Boundary terms in a cluster bound for the Hubbard model on the chain of face-sharing octahedra at n = 1

Spin-½ electrons move on an infinite one-dimensional lattice with sites A, B and C in each cell. Each cell's bonds, with the far end's cell offset in brackets, are of two types:
  α (in triangles): A–B, A–C, B–C
  β (between triangles): A–B(1), A–C(1), B–A(1), B–C(1), C–A(1), C–B(1)
Each site has six bonds.

  H = −Σ_bonds t T_ij + Σ_sites U d_i,

with T_ij = Σ_σ (c†_iσ c_jσ + h.c.), n_i = n_i↑ + n_i↓ and d_i = n_i↑ n_i↓. Here t = 1 and U = 4. There is n = 1 electron per site, and e is the ground-state energy per site.

Take the cluster A0 B0 C0 A1, with sites numbered 1 to 4 in that order. Sites are named by position, so B1 is site B of cell 1. Which equalities between the means of equivalent operators raise its lower bound on e most, starting from equal weights?

Bounds are rounded outwards (lower ones down, upper ones up). Gaps and percentages come from the printed numbers.

Averaging a ground state over the lattice's symmetries keeps its energy and gives equivalent terms equal means. All sites are equivalent. So if a cluster operator h has the same total coefficient, for each type of term, as one cell of H − μ Σ n_i, then 3e − 3μ = ⟨h⟩, which is at least the lowest level λ of h over all sectors of particle number and Sᶻ. Each bound has its own best μ, and a cluster's means refer to a mixture of the lowest states of h with the right density. The cluster has the bonds α 12 13 23, β 24 34. Equal weights give
  h = −(T_12 + T_13 + T_23) − 3(T_24 + T_34) + 3(d_1 + d_2 + d_3 + d_4) − μ[0.75(n_1 + n_2 + n_3 + n_4)],
and e ≥ −2.4054 at μ ≈ 2.34. The largest sector has 36 states. Some of the means that should agree are (uncertified)
  d_1 0.023, d_2 0.165, d_4 0.168;
  T_12 0.381, T_23 0.084;
  n_1 0.993, n_2 1.042, n_4 0.923.

Upper bounds come from trial states. Uncorrelated sites, filled at random so as to minimize just the on-site terms, have energy 0. A Hartree–Fock state in a doubled cell (local spins up to 0.27, hardly any net spin, densities that differ by up to 0.15 on equivalent sites) gives e ≤ −0.9051. Matrix-product states of bond dimension 16, 40 and 100 give e ≤ −0.8214, −0.9209 and −0.9895. A gap is the distance from a lower bound to −0.9895, relative to the energy 0.9895 gained over the uncorrelated sites.

If operators F and G are equivalent in the lattice, a multiple of F − G may be added to h, and the best one forces ⟨F⟩ = ⟨G⟩. Below, operators are averaged over the permutations generated by (2 3). We write S_i for the spin at i, X_ij = Σ_σ (c†_iσ c_jσ + h.c.) n_i,−σ, Y_ij = Σ_σ (c†_iσ c_jσ + h.c.)(n_i,−σ − n_j,−σ)², S_ij = ½ c†_i σ c_j + h.c. (σ being the Pauli matrices) and R_kij = c†_k↑ c†_k↓ (c_i↓ c_j↑ + c_j↓ c_i↑) + h.c. For the five types of operator whose means disagree most, among simple ones on up to three orbitals, imposing just the most violated relation gives
  S_1·S_23 − S_2·S_13, with mean 0.591: e ≥ −2.3931;
  n_1 S_2·S_3 − n_2 S_1·S_3, with mean 0.549: e ≥ −2.3880;
  S_2·S_3 − S_1·S_2, with mean 0.520: e ≥ −2.3858;
  Y_12 − Y_23, with mean 0.444: e ≥ −2.3447;
  n_2 T_13 − n_1 T_23, with mean 0.339: e ≥ −2.3708.
Each step below makes such trials and keeps the best, reoptimizing all coefficients. An arrow is a translation, and ~ another symmetry.
step | F | G | their sites | ⟨F⟩, ⟨G⟩ before | both after | lower bound | its rise as a share of the starting gap
1 | Y_12 | Y_23 | A0 B0 ~ B0 C0 | 0.444, 0.000 | 0.088 | −2.3447 | 4.3%
2 | X_23 | X_21 | B0 C0 ~ B0 A0 | 0.281, 0.138 | 0.192 | −2.3119 | 2.3%
3 | X_14 | X_41 | A0 A1 ~ A1 A0 | 0.149, −0.058 | −0.070 | −2.2740 | 2.7%
4 | n_1 n_2 | n_2 n_3 | A0 B0 ~ B0 C0 | 1.069, 0.835 | 1.042 | −2.2444 | 2.1%
5 | n_2 d_3 | n_2 d_1 | B0 C0 ~ B0 A0 | 0.200, 0.043 | 0.177 | −2.1906 | 3.8%
6 | n_1 | n_4 | A0 → A1 | 1.057, 0.902 | 1.006 | −2.1676 | 1.6%
7 | T_12 | T_23 | A0 B0 ~ B0 C0 | 0.404, 0.196 | 0.356 | −2.1271 | 2.9%
8 | d_4 | d_1 | A1 → A0 | 0.202, 0.138 | 0.194 | −2.0979 | 2.1%
9 | d_1 T_23 | d_2 T_13 | A0 B0 C0 ~ B0 A0 C0 | 0.156, 0.020 | 0.054 | −2.0888 | 0.6%
10 | X_23 | X_12 | B0 C0 ~ A0 B0 | 0.284, 0.220 | 0.262 | −2.0851 | 0.3%
11 | n_1 T_23 | n_2 T_13 | A0 B0 C0 ~ B0 A0 C0 | 0.493, 0.434 | 0.443 | −2.0798 | 0.4%
12 | R_213 | R_123 | B0 A0 C0 ~ A0 B0 C0 | 0.106, −0.083 | 0.062 | −2.0755 | 0.3%
13 | n_4 | n_2 | A1 ~ B0 | 1.016, 0.984 | 1.000 | −2.0732 | 0.2%
14 | S_2·S_3 | S_1·S_2 | B0 C0 ~ A0 B0 | −0.008, −0.056 | −0.010 | −2.0715 | 0.1%
15 | X_24 | X_42 | B0 A1 ~ A1 B0 | 0.607, 0.595 | 0.597 | −2.0709 | 0.04%

At step 3 the largest mismatch, 0.251 between n_2 T_13 and n_1 T_23, would have gained 0.0066, against 0.0379 for the one kept. Steps 1, 2, 3, 4, 5, 9, 10, 11, 12, 14 and 15 bring in operators that h did not contain. Rounded to three decimals, the final certificate, at μ = 4.163, adds to h
  0.003(Y_12 − Y_23) + 0.707(X_23 − X_21) − 0.015(X_14 − X_41) + 0.561(n_1 n_2 − n_2 n_3) + 0.485(n_2 d_3 − n_2 d_1) + 2.635(n_1 − n_4) + 2.025(T_12 − T_23) + 2.05(d_4 − d_1) − 0.123(d_1 T_23 − d_2 T_13) + 0.742(X_23 − X_12) + 0.203(n_1 T_23 − n_2 T_13) + 0.163(R_213 − R_123) + 0.779(n_4 − n_2) + 0.263(S_2·S_3 − S_1·S_2) + 0.271(X_24 − X_42).
With 0, 1, 2, … electrons the lowest levels are about 0.00, −10.07, −18.700, −18.701, −18.702, −18.702, −18.702, −16.62, −12.98. The proved minimum gives e ≥ [−18.7025 + 4.163 × 3]/3 ≥ −2.0712. A separate certificate, not shown, has less rounded coefficients, and its own minimum over all particle numbers gives −2.0709.

Optimizing the weights of H's terms imposes 5 relations and gives −2.1297. Whole families, with P_ij = c†_i↑ c†_i↓ c_j↓ c_j↑ + h.c., add to that:
family | more relations | lower bound | share of that gap closed
+ X_ij | 4 | −2.0885 | 3.6%
+ d_i d_j | 1 | −2.1202 | 0.8%
+ n_i d_j | 4 | −2.1247 | 0.4%
+ R_kij | 1 | −2.1268 | 0.3%
+ P_ij | 1 | −2.1280 | 0.1%
+ d_k S_i·S_j | 1 | −2.1286 | 0.1%
+ S_k·S_ij | 1 | −2.1287 | 0.1%
+ d_k T_ij | 1 | −2.1289 | 0.1%
+ n_k S_i·S_j | 1 | −2.1289 | 0.1%
+ Y_ij | 1 | −2.1290 | 0.1%
+ the families on up to two orbitals together | 13 | −2.0764 | 4.7%
+ the families on up to three orbitals together | 19 | −2.0698 | 5.3%
The first eight families' largest mismatches at the optimized weights are X_23 0.358 against X_21 0.206; d_1 d_2 0.012 against d_2 d_3 0.000; n_1 d_2 0.132 against n_2 d_1 0.110; R_213 0.126 against R_123 0.028; P_12 0.016 against P_23 −0.014; d_2 S_1·S_3 0.015 against d_1 S_2·S_3 −0.013; S_2·S_13 −0.064 against S_1·S_23 −0.156; d_1 T_23 0.169 against d_2 T_13 0.080.
The families n_i n_j, n_k T_ij and S_i·S_j, with three relations in all, gain next to nothing alone and have no row. The last row took 0.2 s from a warm start, and the 15 chosen relations reach 99.7% of its gain over their starting point.

The gap 1.0803 of the best bound splits among the terms of H by the difference of their uncertified means:
term | coefficient per site | mean in the bound | in the best trial state | part of the gap
d_i | 4 | 0.1887 | 0.1526 | −0.1444
T_ij on α bonds | −1 | 0.4769 | 0.3244 | 0.1525
T_ij on β bonds | −2 | 1.1739 | 0.6378 | 1.0722

Result: −2.0698 ≤ e ≤ −0.9895, a gap of 109%. The lower bound comes from adding the families on up to three orbitals together, by a separate certificate that is not shown. The best mean-field energy found, −0.9051, is too high by 0.0844 to 1.1647.